Quenched free energy of a disordered three-state Potts ladder

Each site of an infinite two-leg ladder has one of three colours. A step adds a rung, with weight u if its colours agree or v if not, times x for each leg along which the colour repeats. Steps are independently of type A with v = 6 or B with v = 2, equally likely, and x = 2 and u = 1 throughout. Bound γ = lim ⟨ln Z⟩/N = −βf per step.

Bounds are rounded outwards (lower ones down, upper ones up), as are the least and greatest ratios below. Gaps come from the printed numbers.

The state is the last rung, alike or unlike. From the old state (row) to the new (column), the transfer matrices are A = [6 60; 5 66] and B = [6 20; 5 22].

By Jensen, averaging Z itself bounds γ from above: (1/2)A + (1/2)B = [6 40; 5 44] has the characteristic polynomial λ² − 50λ + 64 and top eigenvalue 25 + √561 ≈ 48.6854, so γ ≤ 3.8854. Multiplying each type's matrix by some c > 0 only adds ⟨ln c⟩ to γ, but can improve this annealed bound (Morita). Annealing shifts the types' frequencies to 0.725 and 0.275, and c = (2, 5) counters that. It gives [42 220; 35 242]/2, with eigenvalue 71 + 5√177 ≈ 137.5207, and subtracting (1/2) ln 2 + (1/2) ln 5 leaves γ ≤ 3.7725. Such weights on runs of 2, 3 and 4 steps give 3.7721333, 3.7721333 and 3.7721333. From below, ln Z is convex in the entries' logarithms, so each entry may be replaced by its geometric mean: [6 34.6410; 5 38.1051] has eigenvalue 42.8104, and γ ≥ 3.7567.

End the product of matrices with the column e = (1, 1), which doesn't change γ. A step M after the k steps W multiplies Z by a weighted mean of the ratios of WMe's components to We's, whatever came earlier. So the mean logarithms of the least and greatest ratio bound γ.
k = 0: Ae = (66, 71): 66 to 71; Be = (26, 27): 26 to 27. So (1/2) ln 66 + (1/2) ln 26 ≤ γ ≤ (1/2) ln 71 + (1/2) ln 27, or 3.723 ≤ γ ≤ 3.780.
k = 1: AAe = (4656, 5016): 776/11 to 5016/71; ABe = (1776, 1912): 296/11 to 1912/71; BAe = (1816, 1892): 908/13 to 1892/27; BBe = (696, 724): 348/13 to 724/27. So (1/4) ln(776/11) + (1/4) ln(296/11) + (1/4) ln(908/13) + (1/4) ln(348/13) ≤ γ ≤ (1/4) ln(5016/71) + (1/4) ln(1912/71) + (1/4) ln(1892/27) + (1/4) ln(724/27), or 3.7705 ≤ γ ≤ 3.7724.
k = 2: AAAe = (328896, 354336): 6852/97 to 70.642; AABe = (125376, 135072): 2612/97 to 26.929; ABAe = (124416, 133952): 2592/37 to 70.059; ABBe = (47616, 51264): 992/37 to 26.812; BAAe = (128256, 133632): 70.625 to 70.631; BABe = (48896, 50944): 26.925 to 26.927; BBAe = (48736, 50704): 6092/87 to 70.034; BBBe = (18656, 19408): 2332/87 to 26.807. The unrounded ratios give 3.772083 ≤ γ ≤ 3.772141.
k = 3: AAAAe = (23233536, 25030656): 70.640 to 70.642; AAABe = (8856576, 9541632): 26.928 to 26.929; AABAe = (8783616, 9462912): 70.058 to 70.059; AABBe = (3361536, 3621504): 26.811 to 26.812; ABAAe = (8787456, 9460992): 1907/27 to 70.630; ABABe = (3350016, 3606784): 727/27 to 26.926; ABBAe = (3334656, 3590144): 2171/31 to 70.033; ABBBe = (1276416, 1374208): 831/31 to 26.807; BAAAe = (9060096, 9439872): 70.640 to 70.641; BAABe = (3453696, 3598464): 26.928 to 26.929; BABAe = (3425536, 3569024): 70.057 to 70.058; BABBe = (1310976, 1365888): 26.811 to 26.812; BBAAe = (3442176, 3581184): 70.629 to 70.630; BBABe = (1312256, 1365248): 26.925 to 26.926; BBBAe = (1306496, 1359168): 70.030 to 70.032; BBBBe = (500096, 520256): 26.806 to 26.807. The unrounded ratios give 3.7721316 ≤ γ ≤ 3.7721336.

Gaps are relative to the plain annealed bound's excess over the last row's midpoint, 0.113.
k | sequences | γ ≥ | γ ≤ | gap | time
3 | 16 | 3.7721316 | 3.7721336 | 0.0018% | <0.01 s
4 | 32 | 3.772133247 | 3.772133306 | 5.2×10⁻⁵% | <0.01 s
5 | 64 | 3.772133296 | 3.772133299 | 2.7×10⁻⁶% | <0.01 s

The periodic chain AB = [336 1440; 360 1552] grows at 3.7712 per step, below γ. Long pure stretches, with eigenvalues 36 + 20√3 and 14 + 2√41, give 3.7731, above γ.